Ground-state bootstrap of a pair of double wells

On the whole of ℝ², with ħ = 1, H = ½(p_x² + p_y²) + V and
  V = −(x² + y²) + (x⁴ + y⁴) + xy.
Bound the ground energy E₀ on both sides.

Bounds, including derived ones, are rounded outwards (lower ones down, upper ones up). Widths, growth factors and percentages come from the printed numbers, and keep two significant digits.

Expanded, V = x⁴ + y⁴ − x² + xy − y². The ground state is invariant under (x, y) → (−x, −y) and (x, y) → (y, x). The partial derivatives of V are
  V_x = 4x³ − 2x + y
  V_y = 4y³ + x − 2y
Stationarity, ⟨[H, O]⟩ = 0, gives
  O = xp_x: ⟨p_x²⟩ = 4⟨x⁴⟩ − 2⟨x²⟩ + ⟨xy⟩
So E₀ = ⟨ε⟩, with ε = 3x⁴ + 3y⁴ − 2x² + 2xy − 2y².

Every state has ⟨O†O⟩ ≥ 0, and the ground state also has ⟨O†[H, O]⟩ ≥ 0, as O cannot lower its energy. For O = ∂_x + W, with a polynomial W, these are ⟨P⟩ ≥ 0 and ⟨N⟩ ≥ 0, where
  P = xV_x + W² − W_x, N = ½V_xx − 2WV_x + 0.5|∇W|², and likewise in the other variables.

From below:
  O = ∂_x + 0.9x + 0.5y: P₁ = 4x⁴ − 1.19x² + 1.9xy + 0.25y² − 0.9
  O = ∂_y + 0.5x + 0.9y: P₂ = 4y⁴ + 0.25x² + 1.9xy − 1.19y² − 0.9
  ε − 0.5P₁ − 0.5P₂ = x⁴ + y⁴ − 1.53x² + 0.1xy − 1.53y² + 0.9
This equals −0.4 + Σ vᵀGv, where the positive pivots of G's Gaussian elimination show that it is a sum of squares:
  v = (y², x², 1), G = [1, 0, −0.7915; 0, 1, −0.7915; −0.7915, −0.7915, 1.3], pivots ≈ 1.0, 1.0, 0.047
  v = (y, x), G = [0.053, 0.05; 0.05, 0.053], pivots ≈ 0.053, 0.0058
Hence E₀ ≥ −0.4.

From above:
  O = ∂_x + 2.5x + 0.3y: N₃ = −20x⁴ − 2.4x³y + 16x² − 3.8xy − 0.6y² + 2.17
  O = ∂_y + 0.3x + 2.5y: N₄ = −2.4xy³ − 20y⁴ − 0.6x² − 3.8xy + 16y² + 2.17
  −ε − 0.18N₃ − 0.18N₄ = 0.6x⁴ + 0.432x³y + 0.432xy³ + 0.6y⁴ − 0.772x² − 0.632xy − 0.772y² − 0.7812
This equals −1.43 + vᵀGv:
  v = (y², xy, x², 1), G = [0.6, 0.216, −0.1, −0.386; 0.216, 0.2, 0.216, −0.316; −0.1, 0.216, 0.6, −0.386; −0.386, −0.316, −0.386, 0.6488], pivots ≈ 0.60, 0.12, 0.064, 0.030
Hence E₀ ≤ 1.43.

Give weight 1 to x and y and weight 2 to each momentum. Both conditions, for all O up to a total weight, and stationarity, for products of two such O, form a semidefinite program in the moments. Its least and greatest ⟨H⟩ bound E₀, and its duals are checked exactly. The width between the bounds is relative to the zero-point energy, E₀ − min V ≈ 1.74.

constraints | free moments | lower | upper | width | seconds
⟨V⟩ with position moments only | 5 | −1.1251 | none | — | 0.03
weight 2, without ⟨O†[H, O]⟩ ≥ 0 | 5 | −0.32 | none | — | 0.03
weight 2 (8 operators) | 5 | −0.32 | 1.36 | 0.97 | 0.06
weight 3 (16 operators) | 10 | 0.594 | 0.84 | 0.14 | 0.09
weight 4 (30 operators) | 16 | 0.61645 | 0.634 | 0.010 | 0.1
weight 5 (50 operators) | 25 | 0.6166665 | 0.616736 | 4.0×10⁻⁵ | 0.3
weight 6 (80 operators) | 35 | 0.61666794 | 0.61666849 | 3.2×10⁻⁷ | 0.6

Trial states give E₀ ≤ 0.676 (Hartree product) and E₀ ≤ 0.61666797 (44 oscillator states a variable). The bootstrap's upper bound passes the first at weight 4.

With constraints left out at weight 5, each bound's distance from the opposite end of the best interval, [0.61666794, 0.61666797], grows by the factor in brackets:

restriction | lower | upper
momenta appear in no product | 0.585 (×22000) | 1.04 (×6200)
no O above weight 2 mixes variables | 0.61580 (×590) | 0.6228 (×90)
⟨O†O⟩ only without momenta | 0.6154 (×860) | 0.6254 (×130)
⟨O†[H, O]⟩ ≥ 0 only to weight 4, stationarity kept | 0.61645 (×150) | 0.634 (×250)
⟨O†O⟩ only to weight 4 | 0.616647 (×14) | 0.6206 (×58)

The same constraints bound other means. The further columns are uncertified.

mean of | certified at weight 5 | a loose optimum at weight 2, without ⟨O†[H, O]⟩ ≥ 0 | Hartree product state
x² | [0.41465, 0.41468] | 0.7906 | 0.38
xy | [−0.12318, −0.12313] | −0.45 | 0 within 10⁻⁴
x⁴ | [0.42025, 0.42030] | 0.6250 | 0.37
p_x² | [0.72859, 0.72866] | 0.47 | 0.71

The loose optimum has ⟨x⁴⟩/⟨x²⟩² = 1.00, as if |x| took a single value, while the true ratio is in [2.443, 2.445]. The covariance of x and y is in [−0.12318, −0.12313], so they are anticorrelated. A Gaussian with variances 0.34 and 0.34 gives E₀ ≤ 0.749, above the best upper bound by 7.6% of the zero-point energy.